The quadrupole moment Θ_zz of triplet CaGe from density matrices under an energy cap

CaGe has a bond of 2.83 Å, with z pointing from Ca to Ge. Ĥ is the Coulomb Hamiltonian of 6 electrons (46 more are frozen) in 8 orbitals: 12σ² 13σ² 6π² of Hartree–Fock (ROHF) in cc-pVTZ, and the 4 virtual combinations closest to the ANO-RCC-MB space. Its rounded integrals define a finite-basis problem, not the continuum one. Energies are in mEh, with totals counted from E(ROHF) = −2752.126 Eh. The spin-averaged Fock levels are 12σ −531 (84% on Ge), 13σ −209 (55% on Ca), 6π −87 (91% on Ge), 14σ 3 (62% on Ca), 7π 70 (91% on Ca) and 15σ 172 (67% on Ca). Percentages are uncertified weights of orbitals on atoms and, below, of vectors in excitations i → a of the ROHF determinant (only the largest are listed).

ψ is the lowest of 384 ³A₂ states (in C₂v), and A is the quadrupole moment Θ_zz, ½Σq(3z² − r²) over all charges q, about the centre of nuclear charge (in ea₀²). Operators are projected on these states. Enclose ⟨A⟩ in ψ by semidefinite programs over the 352 elements of the spin-averaged one- and two-electron density matrices, given the electron number N, the spin S and an upper bound U on the energy. Only the mean of S² is imposed, which is weaker than working in the state of largest S_z. Bounds are rounded outwards. Widths are taken from the printed bounds; other table entries, intermediate steps and diagnostics use unrounded values.

The one-electron matrix of A has the rounded eigenvalues −35.9, −12.6, −7.7 (×2), −1.1, −0.1 (×2), 1.2, and the nuclei and frozen electrons add 38.2. Filling the unrounded ones from either end with 4 up spins and 2 down spins gives A₋ = −75 ≤ A ≤ A₊ = 40. Shell by shell, ROHF gives 38.247 (nuclei and frozen electrons) − 2×3.571 (12σ) − 2×11.824 (13σ) − 2×0.790 (6π) ≈ 5.88. Every state has ⟨O†O⟩ ≥ 0 for O ~ aa (D), a†a† (Q) and a†a (G), and ⟨O†O + OO†⟩ ≥ 0 for aaa (T1) and a†aa (T2). For O ~ a†a that keep its spin and spatial symmetry, the eigenstate ψ also obeys 8 Brillouin equations ⟨[Ĥ, O]⟩ = 0 (B) and, being the lowest, stability, ⟨[O†, [Ĥ, O]]⟩ ≥ 0 (St). So ⟨A⟩ lies between the extremes of A over all density matrices that pass these tests and have ⟨Ĥ⟩ ≤ U; no gap is needed. With U = −49.82, from full CI, verified dual solutions give these intervals, whose widths are in units of 5.55, the distance from ROHF's 5.88 to the uncertified true 0.33:
conditions | largest block | seconds | energy ≥ | ⟨A⟩ | width
D and occupations ≤ 2 | 16 | 0.12 | −690 | [−68, 39] | 19
DQ | 16 | 0.14 | −266 | [−40, 30] | 13
DQG | 24 | 0.26 | −62 | [−10, 12] | 4.0
DQG + B | 24 | 0.27 | −62 | [−7, 8] | 2.7
DQG + T1 + T2 | 160 | 5.5 | −52.7 | [−5, 6] | 2.0
DQG + T1 + T2 + B | 160 | 7.5 | −52.7 | [−2.7, 3.4] | 1.1

B removes 32% of the DQG width. It cannot raise the energy bound, since the relaxed set is closed under orbital rotations. T1 and T2 take the distance from that bound to U from 12.18 to 2.88, for which a square-root law predicts a width of 22×√(2.88/12.18) ≈ 11; it is 11. Keeping occupations between 0 and 2, DQG + B gives [−12, 15] without D, [−12, 15] without Q and [−35, 27] without G.

On states of this N and S, with the squares O†O sorted by O's spin, the DQG certificates read, with rounded multipliers, A + 10 ⪰ 0.402(U − Ĥ) + squares, whose mean in ψ includes 37% from singlet G, 23% from singlet Q and 18% from triplet G; and 12 − A ⪰ 0.451(U − Ĥ) + squares, whose mean in ψ includes 38% from singlet G, 27% from triplet G and 16% from singlet D. DQG's extreme one-electron density matrices (uncertified) differ most in:
element | of A | at the minimum | in ψ | at the maximum
14σ | −23.8 | 0.531 | 0.323 | 0.168
13σ–15σ | 10.9 | −0.242 | −0.101 | 0.091
13σ–14σ | 9.7 | −0.116 | −0.032 | 0.157
13σ | −11.8 | 1.544 | 1.653 | 1.738
The minimum has |⟨[Ĥ, O]⟩| = 82 for the rotation of 13σ into 15σ, and a violated doublet T2 condition, led by a†(6π) a(14σ) a(13σ). The maximum has |⟨[Ĥ, O]⟩| = 79 for the rotation of 13σ into 15σ, and a violated doublet T2 condition, led by a†(6π) a(13σ) a(14σ).

Looser caps give these intervals, beside the extremes over genuine states under the same cap:
cap U | all ³A₂ states (uncertified) | DQG | DQG + B | DQG + B + St
none | – | [−75, 40] | [−65, 30] | [−45, 29]
0 (ROHF) | [−17, 21] | [−23, 24] | [−16, 20] | [−16, 20]
−47.8 (CISD) | [−3.8, 4.7] | [−11, 13] | [−7, 9] | [−7, 9]
−49.82 (full CI) | [0.05, 0.61] | [−10, 12] | [−7, 8] | [−7, 8]

With no cap, B and St leave 64% of DQG's interval, and B alone 83%. The ROHF value, 5.88, is first excluded by DQG + T1 + T2 + B, and that proves that correlation in this space lowers ⟨A⟩ by 2.4 to 8.6 ea₀². The sign of ⟨A⟩ is left open.